One electron in B₄H₄²³⁺, with neighbouring nuclei 1.2 bohr apart

Nuclei of charges 5, 5, 5, 5, 1, 1, 1 and 1 are fixed on one and then the other inscribed tetrahedron of a cube of edge 1.2 bohr. In atomic units and in the continuum, an electron has h = −∇²/2 − Σ Zₖ/rₖ. Bound its lowest level E.

Final and intermediate bounds are rounded outwards (lower ones down, upper ones up), with their coefficients rounded in the safe direction and distances between nuclei down. Gaps come from the printed bounds.

1. The united atom. With kinetic shares 5/24, 5/24, 5/24, 5/24, 1/24, 1/24, 1/24, 1/24, h is an average of atoms of charge 24, so E ≥ −24²/2 = −288.

2. A ball around each nucleus. For any vector field F, −∇² ≥ div F − F². Take F outward, of size Z(1 − x²) with x = r/a, in disjoint balls of radius a, and zero outside. In a ball that leaves the potential −W, with W ≤ Z²(1 − x²)²/2 + 2Zx/a + Σ Zₖ/(dₖ − ax), summed over the other nuclei at distances dₖ. That sum is convex, so it lies below its chord. The resulting quartic is convex for x ≥ 0.6, and below that x² − x⁴/2 ≥ 0.82x². Outside the balls the attraction is harmonic, so it peaks on a surface, where it's below W. Hence E ≥ −max W.
Nuclei 1, 2, 3 and 4, a = 0.66: the chord runs from 3/1.2 + 15/1.697 + 1/2.078 ≤ 11.83 to 3/0.54 + 15/1.037 + 1/1.418 ≤ 20.73, so
W ≤ 24.33 + 24.06x − 25x² + 25x⁴/2 ≤ max(24.33 + 24.06²/(4·20.5), 35.89) = 35.89.
Nuclei 5, 6, 7 and 8, a = 0.54: the chord runs from 15/1.2 + 3/1.697 + 5/2.078 ≤ 16.68 to 15/0.66 + 3/1.157 + 5/1.538 ≤ 28.58, so
W ≤ 17.18 + 15.61x − x² + x⁴/2 ≤ max(17.18 + 0.6·15.61 − 0.36·0.82, 32.29) = 32.29.
So E ≥ −35.89.

3. A trial state. Put e^(−s) at nucleus 1, with s = 5r. Its kinetic energy is (1/2)·5², and its potential is 5·v(s), with v = 1/s − (1/s + 1)e^(−2s).
Charge 5 at the centre: v = 1.
Charge 3 at distance 1.2: s = 6 and v ≥ 0.16665.
Charge 15 at distance 1.2√2: s ≤ 8.4853 and v ≥ 0.11785.
Charge 1 at distance 1.2√3: s ≤ 10.393 and v ≥ 0.096218.
So E ≤ (1/2)·5² − 5·(5 + 3·0.16665 + 15·0.11785 + 0.096218) ≤ −24.31.

Result: −35.89 ≤ E ≤ −24.31. Relative to the trial state's total binding, 24.31, the gaps are 1085% (united atom) and 47.6% (balls). The nuclei repel by 60/1.2 + 156/(1.2√2) + 20/(1.2√3) ≥ 151.54, so the total is at least 115.65, above the −25/2 of separated nuclei.

Second case. Nuclei of charges 5, 5, 5, 5, 1, 1, 1 and 1 are fixed on one and then the other inscribed tetrahedron of a cube of edge 2 bohr.

1. The united atom. As in the last case.

2. A ball around each nucleus.
Nuclei 1, 2, 3 and 4, a = 1.1: the chord runs from 3/2 + 15/2.828 + 1/3.464 ≤ 7.093 to 3/0.9 + 15/1.728 + 1/2.364 ≤ 12.44, so
W ≤ 19.593 + 14.44x − 25x² + 25x⁴/2 ≤ max(19.593 + 14.44²/(4·20.5), 21.533) ≤ 22.14.
Nuclei 5, 6, 7 and 8, a = 0.9: the chord runs from 15/2 + 3/2.828 + 5/3.464 ≤ 10.01 to 15/1.1 + 3/1.928 + 5/2.564 ≤ 17.15, so
W ≤ 10.51 + 9.363x − x² + x⁴/2 ≤ max(10.51 + 0.6·9.363 − 0.36·0.82, 19.373) ≤ 19.38.
So E ≥ −22.14.

3. A trial state. Put e^(−s) at nucleus 1, with s = 5r. Its kinetic energy is (1/2)·5², and its potential is 5·v(s), with v = 1/s − (1/s + 1)e^(−2s).
Charge 5 at the centre: v = 1.
Charge 3 at distance 2: s = 10 and v ≥ 0.099999.
Charge 15 at distance 2√2: s ≤ 14.143 and v ≥ 0.070706.
Charge 1 at distance 2√3: s ≤ 17.321 and v ≥ 0.057733.
So E ≤ (1/2)·5² − 5·(5 + 3·0.099999 + 15·0.070706 + 0.057733) ≤ −19.59.

Result: −22.14 ≤ E ≤ −19.59. Relative to the trial state's total binding, 19.59, the gaps are 1370% (united atom) and 13.0% (balls). The nuclei repel by 60/2 + 156/(2√2) + 20/(2√3) ≥ 90.92, so the total is at least 68.78, above the −25/2 of separated nuclei.

Third case. Nuclei of charges 5, 5, 5, 5, 1, 1, 1 and 1 are fixed on one and then the other inscribed tetrahedron of a cube of edge 3 bohr.

1. The united atom. As in the last case.

2. A ball around each nucleus.
Nuclei 1, 2, 3 and 4, a = 1.65: the chord runs from 3/3 + 15/4.242 + 1/5.196 ≤ 4.729 to 3/1.35 + 15/2.592 + 1/3.546 ≤ 8.292, so
W ≤ 17.229 + 9.624x − 25x² + 25x⁴/2 ≤ max(17.229 + 9.624²/(4·20.5), 14.353) ≤ 18.36.
Nuclei 5, 6, 7 and 8, a = 1.35: the chord runs from 15/3 + 3/4.242 + 5/5.196 ≤ 6.670 to 15/1.65 + 3/2.892 + 5/3.846 ≤ 11.43, so
W ≤ 7.17 + 6.242x − x² + x⁴/2 ≤ max(7.17 + 0.6·6.242 − 0.36·0.82, 12.912) ≤ 12.92.
So E ≥ −18.36.

3. A trial state. Put e^(−s) at nucleus 1, with s = 5r. Its kinetic energy is (1/2)·5², and its potential is 5·v(s), with v = 1/s − (1/s + 1)e^(−2s).
Charge 5 at the centre: v = 1.
Charge 3 at distance 3: s = 15 and v ≥ 0.066666.
Charge 15 at distance 3√2: s ≤ 21.214 and v ≥ 0.047138.
Charge 1 at distance 3√3: s ≤ 25.981 and v ≥ 0.038489.
So E ≤ (1/2)·5² − 5·(5 + 3·0.066666 + 15·0.047138 + 0.038489) ≤ −17.22.

Result: −18.36 ≤ E ≤ −17.22. Relative to the trial state's total binding, 17.22, the gaps are 1572% (united atom) and 6.6% (balls). The nuclei repel by 60/3 + 156/(3√2) + 20/(3√3) ≥ 60.61, so the total is at least 42.25, above the −25/2 of separated nuclei.